Contact forces on a line: energy bounds for ABCD with masses 1 : 4 : 2 : 1

Particles on a continuous line, at zero total momentum, have H = Σpᵢ²/2mᵢ − Σgᵢⱼ δ(xᵢ − xⱼ), with ħ = 1, masses m_A = 1, m_B = 4, m_C = 2 and m_D = 1, and couplings g_AB = 2, g_AC = 1, g_AD = 4, g_BC = 4, g_BD = 2 and g_CD = 4. Bound the bottom E of the spectrum of ABCD, and test its stability.

Bounds given as decimals are rounded outwards (lower ones down, upper ones up), and decimal values of ε down. Percentages come from the printed numbers.

Pairs. If the kinetic energy is shared out as Σaᵢⱼpᵢⱼ², with pᵢⱼ conjugate to xᵢ − xⱼ, each attractive pair contributes at least −g²/4a. With μ the reduced mass, the naive a = 1/(6μ) drops the pairs' overall motion, and Hall and Post's a = (mᵢ + mⱼ)/(2μΣm) does not. Their optimized version also mixes spectators' momenta into each pᵢⱼ (particles are numbered alphabetically). Percentages are gaps to the best upper bound, relative to its size.
The attractive pairs AB, AC, AD, BC, BD and CD get a = (5/24, 1/4, 1/3, 1/8, 5/24, 1/4) and E ≥ −24/5 − 1 − 12 − 32 − 24/5 − 16 = −353/5 (107%), or a = (25/64, 9/32, 1/4, 9/32, 25/64, 9/32) and E ≥ −64/25 − 8/9 − 16 − 128/9 − 64/25 − 128/9 = −3784/75 (48%). With p₁₂ = (p₁ − p₂)/2 − (53/150)p₃ − (7/30)p₄, p₁₃ = (p₁ − p₃)/2 − (23/82)p₂ − (33/164)p₄, p₁₄ = (p₁ − p₄)/2 − (1/9)p₂ − (5/36)p₃, p₂₃ = (p₂ − p₃)/2 + (7/58)p₁ + (1/29)p₄, p₂₄ = (p₂ − p₄)/2 + (3/22)p₁ + (14/55)p₃ and p₃₄ = (p₃ − p₄)/2 + (4/57)p₁ + (13/57)p₂, the shares can be a = (0.24951, 0.12866, 0.56766, 0.31693, 0.21423, 0.44838), rounded down, and E ≥ −39.21 (15%).

Orderings. Cut space into the orderings of the particles, and split each contact's g into shares y and y′ for the two orderings that meet there. In one ordering, give the particles numbers u that step up by y from left to right. Completing the squares |∂ᵢΨ + 2mᵢuᵢΨ|², with Σmu shifted to 0, absorbs those shares and leaves the energy ε = −2[Σmu² − (Σmu)²/Σm], so E ≥ min ε. One choice is y = g/2. Another is Barta's, 2mᵢuᵢ = −∂ᵢ ln ψ for ψ = exp(−Σκᵢⱼ|xᵢ − xⱼ|) with κ = μg, and then ε is ψ's local energy. Mirror images are counted together.
Here κ = 8/5 (AB), 2/3 (AC), 2 (AD), 16/3 (BC), 8/5 (BD) and 8/3 (CD).
ordering | ε for y = g/2 | 2mu from ψ | its ε
ABCD | −151/4 | −64/15, −16/3, 10/3, 94/15 | −35.08
ABDC | −31 | −64/15, −16/3, 14/15, 26/3 | −31.88
ACBD | −367/16 | −64/15, −22/3, 16/3, 94/15 | −45.74
ACDB | −559/16 | −64/15, −22/3, 46/15, 128/15 | −36.36
ADBC | −36 | −64/15, −34/15, −32/15, 26/3 | −31.02
ADCB | −71 | −64/15, −34/15, −2, 128/15 | −1633/75
BACD | −343/16 | −128/15, −16/15, 10/3, 94/15 | −32.09
BADC | −71 | −128/15, −16/15, 14/15, 26/3 | −28.89
BCAD | −155/4 | −128/15, 2, 4/15, 94/15 | −2233/75
BDAC | −155/4 | −128/15, −46/15, 44/15, 26/3 | −36.89
CABD | −43/4 | −26/3, −44/15, 16/3, 94/15 | −46.28
CBAD | −36 | −26/3, 32/15, 4/15, 94/15 | −39.02
Halving is limited by ADCB, where u = (0, 2, 4, 6) and E ≥ −2[180 − 34²/8] = −71 (108%). Barta's choice is limited by CABD, and gives E ≥ −46.28 (36%).

Best shares. Maximizing min ε, with y + y′ ≥ g at each contact, is a convex problem, whose solution is rounded here. The last column compares its multipliers with the orderings' probabilities in the best one-term trial state, each rounded so that they add up to 1.
ordering | y | ε | probability
ABCD | 1.252, 1.742, 1.997 | −34.33 | 0.132 / 0.124
ABDC | 1.493, 0.969, 2.003 | −34.33 | 0.086 / 0.086
ACBD | 0.299, 2.258, 1.932 | −34.33 | 0.128 / 0.110
ACDB | 0.434, 2.815, 0.068 | −34.33 | 0.072 / 0.073
ADBC | 1.374, 1.031, 2.289 | −34.33 | 0.113 / 0.119
ADCB | 1.145, 1.185, 1.711 | −34.32 | 0.093 / 0.113
BACD | 0.748, 1.255, 2.35 | −34.33 | 0.058 / 0.061
BADC | 0.507, 1.335, 1.65 | −34.31 | 0.040 / 0.043
BCAD | 1.834, −0.255, 2.855 | −34.34 | 0.080 / 0.085
BDAC | −0.044, 2.665, 0.566 | −34.35 | 0.038 / 0.038
CABD | 0.701, 1.806, 2.044 | −34.32 | 0.064 / 0.058
CBAD | 2.166, 0.194, 2.626 | −34.32 | 0.096 / 0.090
So E ≥ −34.35, and with six decimals in y, E ≥ −34.33 (0.62%, 0.09 s).

Upper bounds. The state exp(−Σ c × gap between neighbours) is continuous if each rate c depends only on the two groups that the gap separates, and an ordering then has weight Π1/c, as does its mirror image.
Barta's ψ has c = 64/15 (A|BCD), 128/15 (B|ACD), 26/3 (C|ABD), 94/15 (D|ABC), 48/5 (AB|CD), 58/5 (AC|BD) and 98/15 (AD|BC), and the weighted mean of its unrounded ε gives E ≤ −33.74. Rates (4.5, 9.1, 8.6, 6, 9.8, 11, 7.1) give −33.97, and a sum of six such terms gives −34.12 (5.7 s).

Result. The same method bounds the fragments, whose energies are the break-up thresholds. For the whole cluster, −34.33 ≤ E ≤ −34.12. The thresholds obey E(BCD) ≥ −21.99, E(BC) + E(AD) ≥ −14.67, E(ABC) ≥ −13.93 and E(ACD) ≥ −11.79, and the rest are no lower than the last, so ABCD is stable by at least 12.